A moment bootstrap for the pair-hopping model on the simple cubic lattice at n = 1

Spin-½ electrons move on an infinite three-dimensional lattice. The bond vectors, in the lattice basis, are (1,0,0), (0,1,0), (0,0,1). Each site has six bonds.

  H = Σ_bonds [−t T_ij − W P_ij] + Σ_sites (U/2) q_i²,

with T_ij = Σ_σ (c†_iσ c_jσ + h.c.), q_i = n_i − 1 and P_ij = c†_i↑ c†_i↓ c_j↓ c_j↑ + h.c. Here t = 1, W = −1 and U = 4. There is n = 1 electron per site, and e is the ground-state energy per site. Which families of operators raise the lower bound on e most?

Bounds on e are rounded outwards (lower ones down, upper ones up), and a tiny safety margin can shift even round values. Gaps and percentages come from the rounded bounds.

For any operators O_a, the matrix ⟨O_a† O_b⟩ is positive semidefinite. The expectation values (moments) of a ground state averaged over the symmetries of H, particle–hole included, obey this. So the least energy of all symmetric moments that do, and that have the given density, is a lower bound, which a sum of squares certifies. Sites are named by position, so 100 is the site at (1,0,0). The equation of motion
  [c↑(111), H] = −[c↑(011) + c↑(101) + c↑(110) + c↑(112) + c↑(121) + c↑(211)] + 4(n↓(111) − ½) c↑(111) + c†↓(111) [c↓(011) c↑(011) + c↓(101) c↑(101) + c↓(110) c↑(110) + c↓(112) c↑(112) + c↓(121) c↑(121) + c↓(211) c↑(211)]
suggests which O to try.

Positive density matrices on single bonds, kept throughout, give e ≥ −4.0001. At that optimum the amplitudes g = ⟨c†_i↑ c_j↑⟩ around a site have Σg² = 6 × 0.4615² ≈ 1.278, above Pauli's limit ⟨n↑⟩(1 − ⟨n↑⟩) = 0.500 × 0.500 ≈ 0.250. Operators are taken from windows: those of radius 0 to 2, counted in bonds, around the sites 000 001 hold 2, 12 and 38 sites. Taking as O every c_i and c†_i in the largest window gives −2.3247. That optimum has Σg² = 6 × 0.1866² ≈ 0.209. The site is empty, spin up, spin down or doubly occupied with probabilities 0.272, 0.228, 0.228 and 0.272, for which Cauchy–Schwarz allows 0.228(√0.272 + √0.272)² ≈ 0.248. Adding b_iσ = (2n_i,−σ − 1)c_iσ gives −2.3227. With windows of radius 0, 1 and 2 this bound is −4.0001, −2.4495 and −2.3227.

Upper bounds come from trial states. Uncorrelated sites, filled at random so as to minimize just the on-site terms, have energy 0. A Hartree–Fock state in a doubled cell (local spins up to 0.33, hardly any net spin) gives e ≤ −0.9771. Separate rods holding 2/3 of the bonds, in matrix-product states of bond dimension 50, give e ≤ −0.7454. A gap is the distance from a lower bound to −0.9771, relative to the energy 0.9771 gained over the uncorrelated sites.

Each round now tries every remaining family and keeps the best. One-site operators fill the window of radius 2, and the others that of radius 1, which has 15 bonds. Here a pair i, j is a bond; l is two bonds from i; S is the spin. Adjoints and all spin components are included. The 4-site ρ is the density matrix of the sites 000 001 010 011. A ground state also has ⟨[H, O]⟩ = 0, which is tried for number-conserving O of low degree whose equation needs no new moments. Each entry is the rise of the rounded lower bound, in percent of the distance 1.3456 from −2.3227 to the upper bound, and 0 stands for anything under 0.05.
family | new moments at first | round 1 | round 2 | round 3 | round 4 | round 5 | round 6
{n_i, n_i², S_i, c†_i c_j} | 87 | 24.1 | 0.3 | 0.6 | 0.6 | 0.1 | 0
{c_i c_i, c_i c_j} | 32 | 0 | 17.1 | kept | kept | kept | kept
q_i c_j | 39 | 33.2 | 16.7 | 2.1 | 1.8 | kept | kept
S_i c_j | 50 | 32.5 | 7.5 | 4.7 | kept | kept | kept
c†_i c_j c_j | 39 | 46.7 | kept | kept | kept | kept | kept
S_i S_j | 24 | 10.3 | 0 | 0 | 0 | 0 | 0
S_i b_j | 50 | 21.0 | 2.1 | 0.1 | 0.2 | 0.1 | 0.1
c†_i c_l | 103 | 0 | 0 | 0 | 0 | 0 | 0
S_i c_l | 183 | 0 | 1.5 | 0.3 | 0.9 | 0.8 | kept
4-site ρ | 96 | 43.1 | 16.8 | 1.2 | 0.7 | 0.4 | 0.2
⟨[H, O]⟩ = 0 | 0 | no equations | no equations | no equations | 0.1 | 0.3 | 0.1
Once c†_i c_j c_j is in, the gain from {c_i c_i, c_i c_j} grows from 0% to 17.1%. Once c†_i c_j c_j is in, the gain from S_i c_l grows from 0% to 1.5%. Most of what S_i c_j offered in round 1 is also supplied by c†_i c_j c_j.

In the ladder each row adds to those above it. The last columns are some uncertified means at one optimum. Sums and limits use their unrounded values.
added | moments | largest matrix | seconds for this solve alone | lower bound | gap | q_i² | T_ij | P_ij | S_i·S_j | Σg² | its Cauchy–Schwarz limit
bonds only | 7 | 4 | <0.1 | −4.0001 | 309% | 0.308 | 1.846 | 0.308 | −0.519 | 1.278 | 0.213
c_i | 15 | 38 | <0.1 | −2.3247 | 138% | 0.543 | 0.746 | −0.391 | −0.343 | 0.209 | 0.248
b_i | 29 | 76 | <0.1 | −2.3227 | 138% | 0.520 | 0.746 | −0.375 | −0.360 | 0.209 | 0.250
c†_i c_j c_j | 68 | 106 | 0.2 | −1.6949 | 73% | 0.534 | 0.593 | −0.328 | −0.197 | 0.132 | 0.249
{c_i c_i, c_i c_j} | 96 | 106 | 0.2 | −1.4645 | 50% | 0.366 | 0.660 | −0.072 | −0.364 | 0.164 | 0.232
S_i c_j | 159 | 136 | 0.4 | −1.4008 | 43% | 0.363 | 0.662 | −0.047 | −0.094 | 0.164 | 0.231
q_i c_j | 222 | 166 | 0.7 | −1.3766 | 41% | 0.352 | 0.664 | −0.030 | −0.093 | 0.165 | 0.228
S_i c_l | 469 | 226 | 3 | −1.3655 | 40% | 0.355 | 0.666 | −0.026 | −0.082 | 0.166 | 0.229
4-site ρ | 543 | 226 | 3 | −1.3634 | 40% | 0.352 | 0.666 | −0.023 | −0.082 | 0.166 | 0.228
all the others at once | 877 | 256 | 7 | −1.3594 | 39% | 0.360 | 0.675 | −0.018 | −0.081 | 0.171 | 0.230
A spin with six neighbours has Σ_j S_i·S_j ≥ −2. In the row '{c_i c_i, c_i c_j}', a site holds a spin with probability 0.634, which allows −1.268, yet the sum is −2.184. The later rows respect this to 0.01.

From the bound −1.3634 after round 6, leaving out c_i costs 0.1762; c†_i c_j c_j costs 0.1289; b_i costs 0.0693; S_i c_j costs 0.0594; q_i c_j costs 0.0184; {c_i c_i, c_i c_j} costs 0.0181; S_i c_l costs 0.0082; 4-site ρ costs 0.0021.

The gap 0.3823 of the best bound splits among the terms of H by the difference of their uncertified means:
term | coefficient per site | mean in the bound | in the best trial state | part of the gap
q_i² | 2 | 0.360 | 0.281 | −0.158
T_ij | −3 | 0.675 | 0.551 | 0.372
P_ij | 3 | −0.018 | 0.038 | 0.168

Result: −1.3594 ≤ e ≤ −0.9771, a gap of 39%.